Anisotropic chiral Rabi model: bounds on ⟨a†a⟩

A doublet (σz = ±1, σ₊ = σ₋† = |↑⟩⟨↓|) couples to untruncated oscillators a and b. In units of a's quantum,
H = a†a + b†b + σz + (aσ₊ + a†σ₋) + 1.5(b†σ₊ + bσ₋).
Enclose ⟨a†a⟩ in the lowest of the states that H connects to |0,1,↓⟩ (no quanta in a, one in b).

Bounds are rounded outwards (lower ones down, upper ones up), and pivots are rounded down. Widths come from the printed numbers.

aσ₊ annihilates |0,1,↓⟩, and b†σ₊ and a†σ₋ alternately generate |0,1,↓⟩, |0,2,↑⟩, |1,2,↓⟩, |1,3,↑⟩, |2,3,↓⟩, …. In this chain d(n) = ⟨n|H|n⟩ and β(n) = ⟨n−1|H|n⟩², counting sites from 0.
|j,j+1,↓⟩: d(2j) = j + (j+1) − 1 = 2j, β(2j) = j.
|j,j+2,↑⟩: d(2j+1) = j + (j+2) + 1 = 2j + 3, β(2j+1) = 2.25(j+2).
Thus d = 0, 3, 2, 5, 4, 7, 6, 9, … and β = 0, 4.5, 1, 6.75, 2, 9, 3, 11.25, ….

The lowest state is a trial state for H + εa†a, whose lowest level therefore obeys E(ε) ≤ E(0) + ε⟨a†a⟩. So E(0) is needed from above, and E(±ε) from below. The state ψ = (200, −114, 56, −25, 9, −3) has Σψ² = 56847 and Σdψ² = 38988 + 6272 + 3125 + 324 + 63 = 48772, and the links subtract 2(22800√4.5 + 6384√1 + 1400√6.75 + 225√2 + 27√9) ≥ 117573.2, so ⟨H⟩ ≤ (48772 − 117573.2)/56847 ≤ −1.2102. Its own value of a†a, (3136 + 625 + 162 + 18)/56847 ≈ 0.0693, is no bound.

For ε = 0.05, d(2j) = 2.05j and d(2j+1) = 2.05j + 3. For any weight q > 0, a link can lower the energy by at most qψ(n)² + (β/q)ψ(n−1)², by a completed square. So H ≥ diag R, with R(n) = d(n) − q(n) − β(n+1)/q(n+1) and q(0) = 0. The weights q(2j) = 1.25j and q(2j+1) = 1.25(j+2) give
R(2j) = 2.05j − 1.25j − 1.8 = 0.8j − 1.8,
R(2j+1) = 2.05j + 3 − 1.25(j+2) − 0.8 = 0.8j − 0.3.
Beyond site 5, R(n) ≥ R(6) = 0.6 ≥ x = −1.2072, so there the pivots of H − x, eliminated inwards by p(n) = d(n) − x − β(n+1)/p(n+1), are at least q(n). From q(6) = 3.75, rounding down:
p(5): 8.3072 − 3/3.75 → 7.5072
p(4): 5.3072 − 9/7.5072 → 4.1083
p(3): 6.2572 − 2/4.1083 → 5.7703
p(2): 3.2572 − 6.75/5.7703 → 2.0874
p(1): 4.2072 − 1/2.0874 → 3.7281
p(0): 1.2072 − 4.5/3.7281 → 0.0001
All are positive, so E(0.05) ≥ −1.2072.

For ε = −0.05, d(2j) = 1.95j and d(2j+1) = 1.95j + 3. The same q gives R(2j) = 0.7j − 1.8 and R(2j+1) = 0.7j − 0.3. Beyond site 5, R(n) ≥ R(6) = 0.3 ≥ x = −1.2143, and from q(6) = 3.75:
p(5): 8.1143 − 3/3.75 → 7.3143
p(4): 5.1143 − 9/7.3143 → 3.8838
p(3): 6.1643 − 2/3.8838 → 5.6493
p(2): 3.1643 − 6.75/5.6493 → 1.9694
p(1): 4.2143 − 1/1.9694 → 3.7065
p(0): 1.2143 − 4.5/3.7065 → 0.0002
So E(−0.05) ≥ −1.2143.

Hence ⟨a†a⟩ ≥ (−1.2072 + 1.2102)/0.05 = 0.06 and ⟨a†a⟩ ≤ (−1.2102 + 1.2143)/0.05 = 0.082. With more digits in the energies, and ⟨a†a⟩ ≈ 0.0703 as the scale:
last site kept | ε | lower | upper | width/⟨a†a⟩
2 | ±0.1 | −0.81 | 1.03 | 26
2 | ±0.01 | −9.0 | 9.3 | 260
2 | ±0.001 | −91 | 92 | 2603
5 | ±0.1 | 0.064 | 0.078 | 0.20
5 | ±0.01 | 0.053 | 0.088 | 0.50
5 | ±0.001 | −0.10 | 0.24 | 4.8
11 | ±0.1 | 0.0660 | 0.0753 | 0.13
11 | ±0.01 | 0.06984 | 0.07077 | 0.013
11 | ±0.001 | 0.070257 | 0.070349 | 0.0013

The curvature −E″(0) ≈ 0.092 adds about 0.092|ε| to the width at small ε, while errors in the energies are divided by |ε|. From the row with last site 11 and ε = ±0.001, 0.070257 ≤ ⟨a†a⟩ ≤ 0.070349.